Moment hierarchy for the transverse-field Ising ferromagnet on the pendant-spin sodalite net, J = (−1, −1), h = 2

Spins 1/2 with Pauli matrices X, Y, Z sit on the infinite sodalite net with one extra site hanging from every site. Its 3D cell has twelve sites (A1 to A6, B1 to B6), and A4(0,0,−1) is A4 shifted by (0,0,−1) cells. Each cell's 18 bonds form two symmetry classes:
class 1, J₁ = −1: A1–A2, A1–A3, A1–A4(0,0,−1), A1–A6(0,1,0), A2–A3(−1,0,0), A2–A4, A2–A5(0,1,0), A3–A5(0,0,−1), A3–A6, A4–A5, A4–A6(−1,0,0), A5–A6 (making a connected net)
class 2, J₂ = −1: A1–B1, A2–B2, A3–B4, A4–B3, A5–B5, A6–B6 (to the pendant sites, making dimers)
H = Σ J ZᵢZⱼ − h Σ Xᵢ counts each bond once, with h = 2. Bound the ground-state energy per site, e.

Bounds and proved ranges are rounded outwards (lower ends down, upper ends up). Gaps and percentages come from the printed numbers.

Let z₁, z₂ be the means of ⟨ZZ⟩ over each class and x(A), x(B) those of ⟨X⟩ over each letter's sites. Then e = −z₁ − 0.5 z₂ − x(A) − x(B). Squares give a first bound. Products are symmetrized, so that anticommuting strings cancel, and a string outside H is bounded by ±1.
Call A1 site 0 and A2, A3, A4(0,0,−1), A6(0,1,0), B1 sites 1 to 5, with T₁ = Z₀Z₁+Z₀Z₂+Z₀Z₃+Z₀Z₄, T₂ = Z₀Z₅ and T₃ = X₀. For V = −1.41 + 0.25 T₁ + T₃,
  0 ≤ V² = 1.9881 − 0.705 T₁ − 2.82 T₃ + 0.0625 T₁² + 0.5 T₁T₃ + T₃².
On average T₁ = 4z₁, T₃ = x(A), T₁² ≤ 16, T₁T₃ = 0 and T₃² = 1, so −2.82 z₁ − 2.82 x(A) ≥ −3.9881.
Call B1 site 0 and A1 site 1, with T₁ = Z₀Z₁ and T₂ = X₀. For V = −1.12 + 0.5 T₁ + T₂,
  0 ≤ V² = 1.2544 − 1.12 T₁ − 2.24 T₂ + 0.25 T₁² + T₁T₂ + T₂².
On average T₁ = z₂, T₂ = x(B), T₁² = 1, T₁T₂ = 0 and T₂² = 1, so −1.12 z₂ − 2.24 x(B) ≥ −2.5044.
Multiplying by 0.3546 and 25/56 and adding gives e ≥ −2.53222 + R, with the remainder R = −0.00003 z₁ − 0.00003 x(A) (rounded away from zero). Since z₁ ≤ 1 and x(A) ≤ 1, R ≥ −0.00006. So e ≥ −2.5323.

Any state bounds e from above. These repeat a unit along the given cell vectors, perhaps with commuting or disjoint gates on top, so that interval arithmetic can evaluate them on the infinite lattice.
optimized unit | repeated by | e ≤
twelve unentangled spins | (1,0,0) (0,1,0) (0,0,1) | −2.3426
twelve spins with 18 commuting gates exp(−iθSᶻSᶻ), one a bond, in local axes | (1,0,0) (0,1,0) (0,0,1) | −2.3534
one 16-site and one 8-site cluster | (1,1,0) (1,0,1) (0,1,1) | −2.3521
one 16-site and one 8-site cluster joined by three 4-site gates | (1,1,0) (1,0,1) (0,1,1) | −2.3540

The matrix ⟨P†Q⟩ over any list of operators is positive semidefinite in every state. A ground state averaged over symmetries keeps its energy, so entries can be equated under translations and 48 point operations, and many vanish or coincide by spin symmetries and time reversal. Optimizing over the remaining entries, or moments, is a semidefinite program, whose dual certificate is verified in interval arithmetic. Lists are centred on A1 and B1, with 1 included, and reach is the sum of an operator's sites' distances from the centre, in bonds. For example, with A1, A2, B1, A3 as sites 0 to 3, the matrix's real part includes
P \ Q | Z₀ | Z₁ | Z₂ | Z₃ | iY₀
Z₀ | 1 | z₁ | z₂ | z₁ | x(A)
Z₁ | z₁ | 1 | ⟨Z₁Z₂⟩ | ⟨Z₁Z₃⟩ | 0
Z₂ | z₂ | ⟨Z₁Z₂⟩ | 1 | ⟨Z₁Z₂⟩ | 0
Z₃ | z₁ | ⟨Z₁Z₃⟩ | ⟨Z₁Z₂⟩ | 1 | 0
iY₀ | x(A) | 0 | 0 | 0 | 1

rung | operators added (how many at each centre) | moments | e ≥ | relative gap to −2.3540 | uncertified z₁, z₂, x(A), x(B) | seconds
1 | X, Y, Z to reach 1 (18+6); H's own bond strings to reach 1 (5+1) | 21 | −2.4135 | 2.5% | 0.73, 0.41, 0.56, 0.91 | <0.1
2 | X, Y, Z to reach 2 (60+18); H's own bond strings to reach 5 (59+21) | 209 | −2.3851 | 1.3% | 0.75, 0.41, 0.52, 0.91 | 0.2
3 | other Pauli strings on bonds to reach 1 (40+8) | 338 | −2.3649 | 0.46% | 0.75, 0.38, 0.51, 0.92 | 0.3
4 | products of spins two steps apart to reach 2 (216+36) | 1225 | −2.3592 | 0.22% | 0.75, 0.38, 0.50, 0.92 | 3
5 | X, Y, Z to reach 3 (150+60); three-spin products to reach 2 (270+0) | 3236 | −2.3565 | 0.11% | 0.76, 0.38, 0.49, 0.92 | 22
Three-spin products live on connected triples.

Starting from rung 4's −2.3592, each group of operators is either dropped or extended by one shell, and the extensions' gains were used to choose rung 5:
operators | e ≥ if dropped | next reach (how many) | moments | e ≥ if extended
X, Y, Z | −2.3599 | 3 (150+60) | 1892 | −2.3575
H's own bond strings | −2.3598 | 7 (131+59) | 1832 | −2.3591
other Pauli strings on bonds | −2.3604 | 3 (168+40) | 2186 | −2.3575
products of spins two steps apart | −2.3649 | not run | – | –
three-spin products | absent | 2 (270+0) | 1726 | −2.3576
Dropping products of spins two steps apart costs most, 0.0057 or 110% of that rung's gap. Adding other Pauli strings on bonds gained 0.0202 at first, but only 0.0012 of that is lost by dropping them now.

Rung 5 raises the −2.5323 worked out above to −2.3565, with a separate certificate that isn't printed. So −2.3565 ≤ e ≤ −2.3540, which is 0.0114 to 0.0139 below the unentangled state's −2.3426. Quantum Monte Carlo on 768 sites at temperature 1/10 gives an uncertified −2.3540 ± 0.0005. Minimizing and maximizing a mean under rung 4 and e ≤ −2.3540 bounds it too.
symmetry-averaged mean | rung 5, uncertified | best trial state | proved range
z₁ | 0.760 | 0.768 | 0.676 to 0.822
z₂ | 0.380 | 0.380 | 0.296 to 0.459
x(A) | 0.490 | 0.480 | not run
x(B) | 0.917 | 0.916 | 0.874 to 0.951
ZZ on A1–A5(0,1,0) (2 steps) | 0.751 | not run | 0.657 to 0.819
ZZ on A1–B2 (2 steps) | 0.342 | not run | 0.254 to 0.423
ZZ on A1–B5(0,1,0) (3 steps) | 0.340 | not run | 0.245 to 0.425
ZZ on A1–A5 (3 steps) | 0.750 | not run | not run
ZZ on A1–B5 (4 steps) | 0.339 | not run | not run

At other values of h, rung 4 and a state with commuting gates, its repeating unit and angles chosen afresh for each row, give these bounds, beside the rung's uncertified means:
h | e ≥ | e ≤ | relative gap | z₁ | z₂ | x(A) | x(B) | ZZ on A1–A5(0,1,0)
0.5 | −1.5720 | −1.5719 | 0.0064% | 0.99 | 0.89 | 0.10 | 0.45 | 0.99
1 | −1.7620 | −1.7614 | 0.034% | 0.95 | 0.68 | 0.22 | 0.72 | 0.95
1.5 | −2.0313 | −2.0294 | 0.094% | 0.87 | 0.51 | 0.35 | 0.85 | 0.87
2.5 | −2.7375 | −2.7244 | 0.48% | 0.58 | 0.28 | 0.66 | 0.95 | 0.56
3 | −3.1625 | −3.1398 | 0.72% | 0.38 | 0.21 | 0.81 | 0.98 | 0.33
4 | −4.1025 | −4.0900 | 0.31% | 0.17 | 0.13 | 0.94 | 0.99 | 0.10